Quantum bond vibrations in an acyclic C₁₄H₁₆²⁻ skeleton

In a Su–Schrieffer–Heeger model without Coulomb terms, 16 π electrons in all, each of spin ½, move on 14 carbon atoms, bonded along 1–2–3–4–5–6–7–8–9, 3–14, 5–12–13, 6–10–11. The one-electron matrix h has −t on each of the 13 bonds, and each t is the coordinate of its own untruncated oscillator, with the potential (t − 1)²/κ and the quantum ω. In units of an unstrained bond's hopping, κ = 0.6 and ω = 0.1. Enclose the ground energy E, counted from the free oscillators' zero-point energy.

Bounds are rounded outwards (lower ones down, upper ones up), and both terms of a bond's energy are rounded so as to lower it. The tables' gaps come from the printed numbers.

At t = 1, det(x + h) = x¹⁴ − 13x¹² + 63x¹⁰ − 144x⁸ + 162x⁶ − 85x⁴ + 18x² − 1. The occupied Hückel levels are −2.224, −1.833, −1.454, −1.218, −0.819, −0.584, −0.289, 0.289, which before rounding give −16.265. A Lewis structure that doubles 1–2, 3–14, 4–5, 6–7, 8–9, 10–11, at t = 1.6, gives E ≤ −6·2.6 = −15.6.

At any geometry the electrons' energy is at least −tr|X| + 2μ, with X = h − μ, and tr|X| ≤ tr(A + XA⁻¹X)/2 for every matrix A > 0. That is quadratic in the t's, so H lies above a set of softened harmonic oscillators. For μ = 0 and a diagonal A, each atom adds −A/2. A bond gains −ct², with c the mean of 1/A on its two atoms, and its ground energy is −c/(1 − κc) + (ω/2)(√(1 − κc) − 1).
A = 2, as in McClelland's bound, gives E ≥ −14·1 − 13(0.7143 + 0.0082) = −23.3925. Better, take A = 1.5 on the five atoms with one bond, 2 on the six atoms with two bonds and 2.4 on the three atoms with three bonds:
four bonds of type 1–2: c = 7/12, 1 − κc = 13/20, energy −0.8975 − 0.0097
one bond of type 1–3: c = 13/24, 1 − κc = 27/40, energy −0.8025 − 0.009
one bond of type 2–2: c = 1/2, 1 − κc = 7/10, energy −0.7143 − 0.0082
six bonds of type 2–3: c = 11/24, 1 − κc = 29/40, energy −0.6322 − 0.0075
one bond of type 3–3: c = 5/12, 1 − κc = 3/4, energy −0.5556 − 0.0067
So E ≥ −(5·1.5 + 6·2 + 3·2.4)/2 − 4·0.9072 − 1·0.8115 − 1·0.7225 − 6·0.6397 − 1·0.5623 = −22.9133.

From above, relaxing the bonds to t = 1 + κp, with p the bond order, moves the levels to −2.95, −2.47, −2.03, −1.77, −1.29, −0.93, −0.41, 0.41, at an elastic cost of 3.313. From the unrounded levels, that determinant gives E ≤ −19.544, and mixing in states with one phonon and one electron–hole pair gives E ≤ −19.586 (30 ms). The unrounded levels' HOMO–LUMO gap goes from 0.295 to 0.513. The tables give upper minus lower bound relative to the upper bound's gain over Hückel, here 3.321. The choice A = |X|, with μ at the Fermi level, makes the inequality exact at one geometry. At the relaxed one its diagonal is 1.47, 1.87, 2.19, 1.66, 2.07, 2.06, 1.69, 1.94, 1.34, 1.89, 1.43, 1.89, 1.43, 1.25. The first two rows are worked above, and each later bound is a separate certificate with a full matrix A.
A | E ≥ | gap
a number | −23.3925 | 115%
by number of bonds | −22.9133 | 100%
|X| with every t ≈ 1.37 | no bound: the oscillators are unstable | undefined
|X| at the relaxed geometry | −19.813 | 6.8%
optimized (20 ms) | −19.785 | 6.0%

At the relaxed geometry the comparison potential touches the true one and is convex, so for classical nuclei that geometry is the global minimum (to 10⁻⁶ in energy). The optimized A leaves frequencies of 0.46, 0.46, 0.53, 0.55, 0.57, 0.62, 0.64, 0.71, 0.75, 0.79, 0.81, 0.83, 0.84 times ω. Against the determinant it loses 0.241, 7.6% of that in the potential's minimum and 92.4% in zero-point energy, while the phonon admixture gains 0.042. Uncertified:
bonds | Hückel p | relaxed t | mean t in the lower bound
1–2 | 0.90 | 1.56 | 1.55
2–3 | 0.41 | 1.21 | 1.21
3–4 | 0.57 | 1.35 | 1.33
3–14 | 0.66 | 1.41 | 1.41
4–5 | 0.53 | 1.30 | 1.32
5–6 | 0.54 | 1.35 | 1.32
5–12, 6–10 | 0.47 | 1.25 | 1.26
6–7 | 0.52 | 1.30 | 1.31
7–8 | 0.61 | 1.36 | 1.35
8–9 | 0.75 | 1.46 | 1.46
10–11, 12–13 | 0.85 | 1.53 | 1.52

one change | range of relaxed t | E ≥, relaxed A | E ≥, optimized A | E ≤ | gap
ω = 0.03 | as above | −19.625 | −19.622 | −19.558 | 1.9%
ω = 0.3 | as above | −20.349 | −20.191 | −19.655 | 16%
ω = 0.5 | as above | −20.885 | −20.551 | −19.711 | 24%
ω = 1 | as above | −22.226 | −21.353 | −19.819 | 43%
κ = 0.1 | 1.04 to 1.09 | −16.857 | −16.856 | −16.815 | 7.5%
κ = 0.2 | 1.08 to 1.18 | −17.447 | −17.443 | −17.367 | 6.9%
κ = 0.3 | 1.11 to 1.28 | −18.037 | −18.030 | −17.920 | 6.6%
κ = 1.2 | 1.35 to 2.14 | unstable | −23.323 | −22.949 | 5.6%
κ = 1.5 | 1.41 to 2.44 | unstable | −25.126 | −24.646 | 5.7%